TM gap above band 2 of a hexagonal photonic crystal of round rods, with plane group p6mm

Light in the plane of an infinite crystal obeys −∇²E = (2πν)² εE, for the field perpendicular to the plane, where ν is 1 over the vacuum wavelength. The cell is spanned by two unit vectors 120° apart. With centres in fractional coordinates, ε = 16 in discs of radius 0.09 centred at (1/3, 2/3) and (2/3, 1/3); and ε = 1 elsewhere. Bound max ν₂(k) and min ν₃(k) over the Brillouin zone.

Bounds, including that on |k|, are rounded outwards (lower ones down, upper ones up). So are the percentages that bound gap/midgap, which come from the printed bounds on ν.

Wave vectors are listed in the reciprocal basis, so exp(2πi G·r) is periodic for integers G = (h, j), and |G|² = (4/3)[h² + hj + j²]. The discs fill f = 2×π×0.09²/(√3/2) ≈ 0.05877 of the cell. So ε has mean 1.882 and Fourier coefficients 15 × f F S, where F = 2J₁(x)/x at x = 2π|G| × radius, and S is the mean of exp(−2πi G·r) over the centres. These are the first few, with each entry calculated from unrounded values:

G | G² | x | F | S | coefficient
(1, 0) | 4/3 | 0.65 | 0.948 | −0.5 | −0.418
(1, 1) | 4 | 1.13 | 0.848 | 1 | 0.748
(2, 0) | 16/3 | 1.31 | 0.801 | −0.5 | −0.353
(2, 1) | 28/3 | 1.73 | 0.671 | −0.5 | −0.296
(3, 0) | 12 | 1.96 | 0.591 | 1 | 0.521
(2, 2) | 16 | 2.26 | 0.483 | 1 | 0.426
(3, 1) | 52/3 | 2.35 | 0.450 | −0.5 | −0.198

Write [g] for a function's matrix in the kept plane waves. Ritz's method, with [ε], gives upper bounds. By Cauchy–Schwarz, multiplication by a positive g is at least the operator that is [1/g]⁻¹ on those waves and 0 on the rest. Apply that to g = c − ε, with a constant c > 16. The omitted waves then decouple and see ε = c. So replacing [ε] by c − [1/g]⁻¹ gives lower bounds, so long as each omitted wave has |k + G|² ≥ cν².

For example, at k = (1/2, 0) keep the two waves with |k + G|² = 1/3, the next having 1. The better standing wave puts 0.0588 + 0.0278 of its square in the discs, so ν₁² ≤ (1/3)/(0.0866×16 + 0.9134×1), or ν₁ ≤ 0.381. For ν = 0.228, c ≈ 19.24, and the replacement's larger eigenvalue is c − 1/(0.0866×0.30864 + 0.9134×0.054825) ≈ 6.220, at most |k|²/ν² ≈ 6.412. So ν₁ ≥ 0.228 there.

Symmetry and time reversal leave 1/12 of the zone, a triangle with corners Γ = (0, 0), M = (1/2, 0) and K = (1/3, 1/3). There |k| ≤ 0.667, so c = (least omitted |G| − 0.667)²/0.8², rounded down, serves up to ν = 0.8. Where a coarse search puts the edges:

waves | next G² | c | ν₂ at Γ | ν₃ at K | time
13 | 16/3 | 4.21 | ≤ 0.541, no lower bound | ≤ 0.651, no lower bound | 4 ms
43 | 52/3 | 19.1 | [0.420, 0.490] | [0.595, 0.649] | 9 ms
121 | 48 | 61.2 | [0.4748, 0.4816] | [0.6426, 0.6453] | 33 ms
349 | 388/3 | 179 | [0.4799, 0.4812] | [0.64434, 0.64483] | 0.3 s

With 349 waves, the symmetry points and corners have:

k | vacuum ν² | ν₂ | ν₃
Γ | 0, 4/3 (×6) | [0.479, 0.482] | [0.746, 0.747]
M | 1/3 (×2), 1 (×2) | [0.399, 0.401] | [0.674, 0.675]
K | 4/9 (×3) | [0.387, 0.389] | [0.644, 0.645]

The quadratic form is convex in k. So on a triangle, the top Ritz value in the centre's two lowest states is greatest at a corner, and bounds ν₂ from above. Five triangles give ν₂ ≤ 0.4851:

corners | its ν there
Γ, (1/8, 0), (1/12, 1/12) | 0.4851, 0.4775, 0.4767
(1/12, 1/12), (1/4, 0), (1/6, 1/6) | 0.4785, 0.4647, 0.4584
(1/8, 0), (1/4, 0), (1/12, 1/12) | 0.4775, 0.4651, 0.4768
(1/6, 1/6), M, K | 0.4739, 0.4161, 0.4187
(1/4, 0), M, (1/6, 1/6) | 0.4664, 0.4153, 0.4663

For ν₃, take the lower-bound form, replace it by its tangent in k at the centre, and add a large penalty, of rank two, on its own two lowest states there. The least eigenvalue is then at most ν₃², and concave in k, so it's least at a corner. Five triangles give ν₃ ≥ 0.6027, as the worst cell keeps the better bound that the same test gave on a larger cell, from which it was cut:

corners | its ν there | bound kept from a larger cell
Γ, (1/4, 0), (1/6, 1/6) | 0.7289, 0.7086, 0.6921 | –
(1/6, 1/6), (1/3, 1/12), K | 0.6862, 0.6743, 0.5998 | 0.6027 on (1/6, 1/6), M, K
(1/4, 0), M, (1/6, 1/6) | 0.7069, 0.6324, 0.6891 | –
(1/3, 1/12), (5/12, 1/6), K | 0.6637, 0.6559, 0.6186 | –
(1/3, 1/12), M, (5/12, 1/6) | 0.6733, 0.6671, 0.6518 | –

Now bisect the worst cell repeatedly, each half keeping its parent's bound if that is better.

triangles | max ν₂ ≤ | min ν₃ ≥ | gap/midgap ≥ | time
1 + 1 | 0.5478 | 0.5573 | 1.7% | 92 ms
5 + 5 | 0.4851 | 0.6027 | 21.6% | 0.5 s
20 + 20 | 0.4812 | 0.6439 | 28.9% | 2.4 s
20 + 80 | 0.4812 | 0.6443 | 28.9% | 8.6 s

So 0.4812 < ν < 0.6443 has no TM mode. Conversely ν₂ ≥ 0.4799 at Γ and ν₃ ≤ 0.64483 at K, which encloses both edges and limits the ratio to 29.4%. Before rounding, the cutoff's uncertainty in those two levels makes up nearly all of the enclosures' combined width. Those two Ritz states hold 92% and 10% of their electric energy where ε = 16.

TE modes fill this gap: band 1 runs from 0 at Γ to above 0.599 at K and band 2 runs from below 0.56 at M to above 0.799 at Γ.

With 151 waves and other sizes:

radius | max ν₂ | min ν₃
0.075 | [0.527, 0.539] | [0.655, 0.658]
0.085 | [0.489, 0.499] | [0.647, 0.650]
0.095 | [0.457, 0.467] | [0.635, 0.639]
0.105 | [0.431, 0.440] | [0.618, 0.624]

Raising ε anywhere lowers every frequency, so 0.539 < ν < 0.618 stays free of TM modes even if each radius errs independently by up to 0.015.